A one-dimensional cluster A₂B with contact forces

The real line holds two bosons A of mass 3 and one particle B of mass 1. H = Σpᵢ²/2mᵢ + Σgᵢⱼδ(xᵢ − xⱼ) over three pairs (ħ = 1), where g(AA) = −1 and g(AB) = −4. Is A₂B stable, and where is the bottom E of its spectrum?

Decimal bounds, including those on the margin of stability, are rounded outwards (lower ones down, upper ones up). Percentages come from the printed bounds.

A pair of reduced mass μ has the cusp exp(−κ|x|), with κ = −μg: κ(AA) = 1 × 3/2 = 3/2 and κ(AB) = 4 × 3/4 = 3. So A₂ is bound at −½ × 3/2 × 1 = −3/4 and AB is bound at −½ × 3 × 4 = −6.

Hall–Post: the internal kinetic energy is the sum of the pairs' relative ones with weights (mᵢ + mⱼ)/7, and each weight divides that pair's energy. That gives E ≥ −(3/4)/(6/7) − 2 × 6/(4/7) = −175/8 = −21.8750.

Barta: E is at least the least Hψ/ψ of any positive ψ. The product ψ of the three cusps cancels every δ, and decays in each gap at the rate a = Σκ of the pairs spanning it. With vᵢ = −∂ᵢ ln ψ/mᵢ, the two orderings up to reflection have
ordering | a | v | Hψ/ψ = −Σ½mv² | probability
AAB | 9/2, 6 | −3/2, −1/2, 6 | −27/8 − 3/8 − 18 = −87/4 | 3/5
ABA | 9/2, 9/2 | −3/2, 0, 3/2 | −27/8 − 27/8 = −27/4 | 2/5
The least value, in AAB, proves E ≥ −87/4 = −21.7500. The probabilities go as 1/Πa, halved for ABA with no separate mirror image, and averaging gives E ≤ −63/4 = −15.7500.

The v need not be a gradient. Squaring ∂ᵢ + mᵢvᵢ proves E ≥ −max Σ½mv² whenever the separation speeds of two neighbours, before and after their exchange, add up to at least −2g: 2 for AA and 8 for AB. The optimum rounds to this, with v reversed and negated in mirror images.
ordering | v | Σ½mv²
AAB | −1.38, −0.38, 5.25 | 16.85445
ABA | −2.37, 0, 2.37 | 16.8507
In AAB, for instance, AA has 2 × 1 = 2 and AB has 5.63 + 2.37 = 8 with ABA. Hence E ≥ −16.85445.

For an upper bound, let the rate in a gap depend freely on the two groups that it separates: a = 5.3 for A–AB and 5.5 for B–A₂.
ordering | probability | v | Σ½mv² | contacts Σga
AAB | 0.6584 | −53/30, −1/15, 5.5 | 19.81 | −5.3 − 22 = −27.3
ABA | 0.3416 | −53/30, 0, 53/30 | 9.363 | −21.2 − 21.2 = −42.4
The unrounded entries give E ≤ −16.2149, and sums of 3, 8 and 24 such functions, with identical particles told apart and then symmetrized, give −16.3419, −16.3887 and −16.3985 (0.39 s).

Against E ≤ −16.3985, relative gaps are 33% for Hall–Post, 33% for Barta and 2.8% for the unrounded v, whose bound is −16.8534 (4 ms). Uncertified, the optimum's multipliers (and the trial state) give probability 0.730 (0.679) to AAB and 0.270 (0.321) to ABA, while ⟨δ⟩ is 3.01 (3.35) for AA and 3.84 (3.68) for AB.

Thresholds are −6 for A + AB and −3/4 for B + A₂. So A₂B is stable, by at least 10.3985 and at most 10.8534, against A + AB.